Weighted cluster bounds for the ionic Hubbard model on a chain with triangles and five sites per cell at n = 1

Spin-½ electrons move on an infinite one-dimensional lattice with sites A, B, C, D and E in each cell. Each cell's bonds, with the far end's cell offset in brackets, are of four types:
  α: A–B
  β: B–D
  γ: C–D, D–E, C–D(1), E–D(1)
  δ: C–E
Coordination numbers are 1 for A, 2 for B, 3 for C and E, and 5 for D.

  H = −Σ_bonds t T_ij + Σ_sites [U d_i + ε n_i],

with T_ij = Σ_σ (c†_iσ c_jσ + h.c.), n_i = n_i↑ + n_i↓ and d_i = n_i↑ n_i↓. Here t = 1 and U = 1; ε = 2 on A; ε = −2 on B, C, D and E. There is n = 1 electron per site, and e is the ground-state energy per site. How well do clusters of 2 to 8 sites, and stars, bound e from below?

Bounds are rounded outwards (lower ones down, upper ones up), and levels are rounded down unless marked “about”. Unless stated otherwise, gaps and percentages come from the printed numbers.

Single bonds. Sharing each site's terms equally among its bonds writes H − μ Σ n_i, with μ = 1.5, as a sum of two-site operators h.
  α, 1 per cell (1 = A, 2 = B): h = −T_12 + d_1 + 0.5 d_2 + 0.5 n_1 − 1.75 n_2. With N = 0 to 4 electrons the lowest levels are 0, −0.625 − 0.125√145 ≥ −2.1302, −3.8754, −1.125 − 0.125√185 ≥ −2.8252 and −1.
  β, 1 per cell (1 = B, 2 = D): h = −T_12 + 0.5 d_1 + 0.2 d_2 − 1.75 n_1 − 0.7 n_2. The levels are 0, −1.225 − 0.025√2041 ≥ −2.3545, −4.4476, −3.325 − 0.125√73 ≥ −4.3931 and −4.2.
  γ, 4 per cell (1 = C, 2 = D): h = −T_12 + (1/3) d_1 + 0.2 d_2 − (7/6) n_1 − 0.7 n_2. The levels are 0, −14/15 − (1/30)√949 ≥ −1.9602, −3.7725, −38/15 − (1/6)√37 ≥ −3.5472 and −3.2.
  δ, 1 per cell (1 = C, 2 = E): h = −T_12 + (1/3)(d_1 + d_2) − (7/6)(n_1 + n_2). The levels are 0, −13/6, −13/6 − (1/6)√145 ≥ −4.1736, −25/6 and −4.
A cell has ⟨Σ n_i⟩ = 5, so e ≥ [−3.8754 − 4.4476 + 4 × (−3.7725) − 4.1736 + 1.5 × 5]/5 ≥ −4.0174.

Stars. Give each site its own terms, with μ = −1, and half of each of its bonds. Its neighbours then enter through a single orbital 2, with hopping ½√(Σt²).
  A: Σt² = 1², so h = −0.5 T_12 + d_1 + 3 n_1, with lowest level −0.1618 at N = 2.
  B: Σt² = 2 × 1², so h = −√0.5 T_12 + d_1 − n_1, with lowest level −2.2470 at N = 2.
  C and E: Σt² = 3 × 1², so h = −√0.75 T_12 + d_1 − n_1, with lowest level −2.5533 at N = 2.
  D: Σt² = 5 × 1², so h = −√1.25 T_12 + d_1 − n_1, with lowest level −3.0443 at N = 2.
So e ≥ [−0.1618 − 2.2470 + 2 × (−2.5533) − 3.0443 − 1 × 5]/5 ≥ −3.1120.

Upper bounds come from trial states. Uncorrelated sites, filled at random so as to minimize just the on-site terms, have energy −1.8. A Hartree–Fock state (local spins up to 0.26, a net spin of 0.10 per site) gives e ≤ −2.7243. Matrix-product states of bond dimension 16, 40 and 100 give e ≤ −2.7261, −2.7306 and −2.7308. A gap is the distance from a lower bound to −2.7308, relative to the energy −1.8 + 2.7308 = 0.9308 gained over the uncorrelated sites.

Anderson's clusters. Averaging a ground state over the lattice's symmetries keeps its energy and gives equivalent terms equal means. The equivalent sites are C ~ E. So if a cluster operator h has the same total coefficient, for each type of term, as one cell of H − μ Σ n_i, then 5e − 5μ = ⟨h⟩, which is at least the lowest level λ of h over all sectors of particle number and Sᶻ. Each bound has its own best μ, and a cluster's means refer to a mixture of the lowest states of h with the right density. Several clusters (I, II, …) may share h, and then their λ add. In equal sharing, each of them counts once for every symmetric copy that it has per cell. The table gives the lower bound on e when each total is shared equally, and when the shares are optimized. Sites are named by position, so B1 is site B of cell 1.
row | sites | shape | bonds | largest sector | equal weights | optimized | gap | seconds
(a) | C0 D0 E0; A0 B0 D0 | triangle; path | 2γ 1δ; 1α 1β | 9 | −3.1274 | −3.1218 | 42% | 0.1
(b) | B0 C0 D0 E0; A0 B0 C0 D0 | triangle, one dangling site; path | 1β 2γ 1δ; 1α 1β 1γ | 36 | −3.3178 | −3.0374 | 33% | 0.2
(c) | A0 B0 C0 D0; C0 D0 E0 D1 | path; two triangles | 1α 1β 1γ; 4γ 1δ | 36 | −3.3090 | −2.8854 | 17% | 0.1
(d) | A0 B0 C0 D0 E0 | triangle, two dangling sites | 1α 1β 2γ 1δ | 100 | −3.0367 | −3.0367 | 33% | <0.1
(e) | A0 B0 C0 D0 E0 D1 | two triangles, two dangling sites | 1α 1β 4γ 1δ | 400 | −2.8195 | −2.8110 | 8.6% | 0.3
(f) | C0 E0 A1 B1 C1 D1 E1 | two triangles, two dangling sites | 1α 1β 4γ 2δ | 1225 | −2.8772 | −2.8772 | 16% | 0.4
(g) | C0 D0 E0 A1 B1 C1 D1 | two triangles, three dangling sites | 1α 1β 5γ 1δ | 1225 | −2.9125 | −2.8066 | 8.1% | 1
(h) | C0 D0 E0 A1 B1 C1 D1 E1 | three triangles, two dangling sites | 1α 1β 6γ 2δ | 4900 | −2.8170 | −2.7749 | 4.7% | 4
With equal weights (b), (c), (f) and (g) each lose to some smaller cluster. Optimized, (e) with 6 sites beats every equal-weight row.

Number the sites as listed, from 1. Row (a) has bonds γ 12 23, δ 13 in I and α 12, β 23 in II. Its optimized weights, at μ = −0.19, round to
  h on I = −4(T_12 + T_23)/2 − T_13 + 2(d_1 + d_3)/2 + 0.98 d_2 − 3.62(n_1 + n_3)/2 − 1.18 n_2.
  h on II = −T_12 − T_23 + d_1 + d_2 + 0.02 d_3 + 2.19 n_1 − 1.81 n_2 − 0.63 n_3.
With 0, 1, 2, … electrons the lowest levels are about 0.00, −4.94, −9.57, −10.065, −10.063, −8.56, −6.62 on I; 0.00, −2.54, −4.595, −4.594, −4.51, −1.92, 1.52 on II. The proved minima give e ≥ [−10.0650 − 4.5950 − 0.19 × 5]/5 = −3.1220. A separate certificate, not shown, has less rounded coefficients, and its own minima over all particle numbers give −3.1218.

Row (c) has bonds α 12, β 24, γ 34 in I and γ 12 14 23 34, δ 13 in II. Its optimized weights, at μ = −0.56, round to
  h on I = −T_12 − T_24 + d_1 + d_2 + 0.11 d_4 + 2.56 n_1 − 1.44 n_2 − 0.84 n_4.
  h on II = −4(T_12 + T_14 + T_23 + T_34)/4 − T_13 + 2(d_1 + d_3)/2 + 0.89(d_2 + d_4)/2 − 2.88(n_1 + n_3)/2 − 0.6(n_2 + n_4)/2.
The levels are about 0.00, −2.32, −4.267, −4.267, −4.267, −4.267, −4.09, −1.14, 2.67 on I; 0.00, −3.64, −7.02, −7.26, −7.358, −7.360, −6.94, −5.57, −4.07 on II. The proved minima give e ≥ [−4.2673 − 7.3602 − 0.56 × 5]/5 = −2.8855. A separate certificate with less rounded coefficients gives −2.8854.

Row (e) has bonds α 12, β 24, γ 34 36 45 56, δ 35. Its optimized weights, at μ = −0.63, round to
  h = −T_12 − T_24 − 2.27(T_34 + T_45)/2 − 1.73(T_36 + T_56)/2 − T_35 + d_1 + d_2 + 2(d_3 + d_5)/2 + 1.2 d_4 − 0.2 d_6 + 2.63 n_1 − 1.37 n_2 − 2.74(n_3 + n_5)/2 − 1.27 n_4 − 0.1 n_6.
The levels are about 0.00, −3.92, −7.58, −9.44, −10.867, −10.891, −10.905, −10.907, −10.42, −9.14, −7.63, −4.58, −0.70. The proved minimum gives e ≥ [−10.9075 − 0.63 × 5]/5 = −2.8115. A separate certificate with less rounded coefficients gives −2.8110.

Row (h) has bonds α 45, β 57, γ 12 17 23 37 67 78, δ 13 68. In its certificate, at μ = −0.63, h is the sum over rows of the coefficient times the average of the operators.
operators | equal share | mean at equal shares (uncertified) | optimized coefficient, rounded
T_ij on γ bonds, total −4:
  T_12, T_23 | 1/3 | 1.09 | −1.23
  T_17, T_37 | 1/3 | 0.61 | −1.96
  T_67, T_78 | 1/3 | 0.87 | −0.81
T_ij on δ bonds, total −1:
  T_13 | 1/2 | 0.27 | −0.89
  T_68 | 1/2 | 0.61 | −0.11
d_i on C and E, total 2:
  d_1, d_3 | 1/2 | 0.23 | 1.85
  d_6, d_8 | 1/2 | 0.34 | 0.15
d_i on D, total 1:
  d_2 | 1/2 | 0.19 | 0.02
  d_7 | 1/2 | 0.19 | 0.98
n_i on C and E, total −2.74:
  n_1, n_3 | 1/2 | 1.14 | −2.46
  n_6, n_8 | 1/2 | 1.30 | −0.28
n_i on D, total −1.37:
  n_2 | 1/2 | 0.95 | −0.28
  n_7 | 1/2 | 0.90 | −1.09
The terms that leave no choice add −T_45 − T_57 + d_4 + d_5 + 2.63 n_4 − 1.37 n_5.
The levels are about 0.00, −3.46, −6.70, −8.48, −9.89, −10.33, −10.720, −10.726, −10.730, −10.722, −10.681, −10.63, −10.14, −9.01, −7.62, −4.58, −0.70. The proved minimum gives e ≥ [−10.7298 − 0.63 × 5]/5 ≥ −2.7760. A separate certificate with less rounded coefficients gives −2.7749. Equal weights let ⟨T_12⟩ exceed ⟨T_17⟩ by 0.48, and the optimum brings both to about 0.79.

Reweighting (h) gains 0.0421, or 49% of its gap at equal weights. By the unrounded bounds of separate runs, reweighting only T_ij gives 14% of that gain, only n_i gives 7% and only d_i gives 3%. Reweighting all but T_ij gives 13%, all but n_i gives 40% and all but d_i gives 80%.

The gap 0.0441 of (h) splits among the terms of H by the difference of their uncertified means:
term | coefficient per site | mean in the bound | in the best trial state | part of the gap
T_ij on α bonds | −0.2 | 0.84118 | 0.75692 | 0.0169
T_ij on β bonds | −0.2 | 1.06098 | 1.23327 | −0.0345
T_ij on γ bonds | −0.8 | 0.79215 | 0.72397 | 0.0545
T_ij on δ bonds | −0.2 | 0.62858 | 0.50578 | 0.0246
d_i on A | 0.2 | 0.00240 | 0.00179 | −0.0001
d_i on B | 0.2 | 0.61011 | 0.52803 | −0.0164
d_i on C and E | 0.4 | 0.26147 | 0.31061 | 0.0197
d_i on D | 0.2 | 0.22685 | 0.19165 | −0.0070
n_i on A | 0.4 | 0.11575 | 0.09867 | −0.0068
n_i on B | −0.4 | 1.57633 | 1.47768 | 0.0395
n_i on C and E | −0.8 | 1.15529 | 1.25289 | −0.0781
n_i on D | −0.4 | 0.99734 | 0.91787 | 0.0318

Result: −2.7749 ≤ e ≤ −2.7308, a gap of 4.7%. The lower bound comes from the separate certificate for row (h).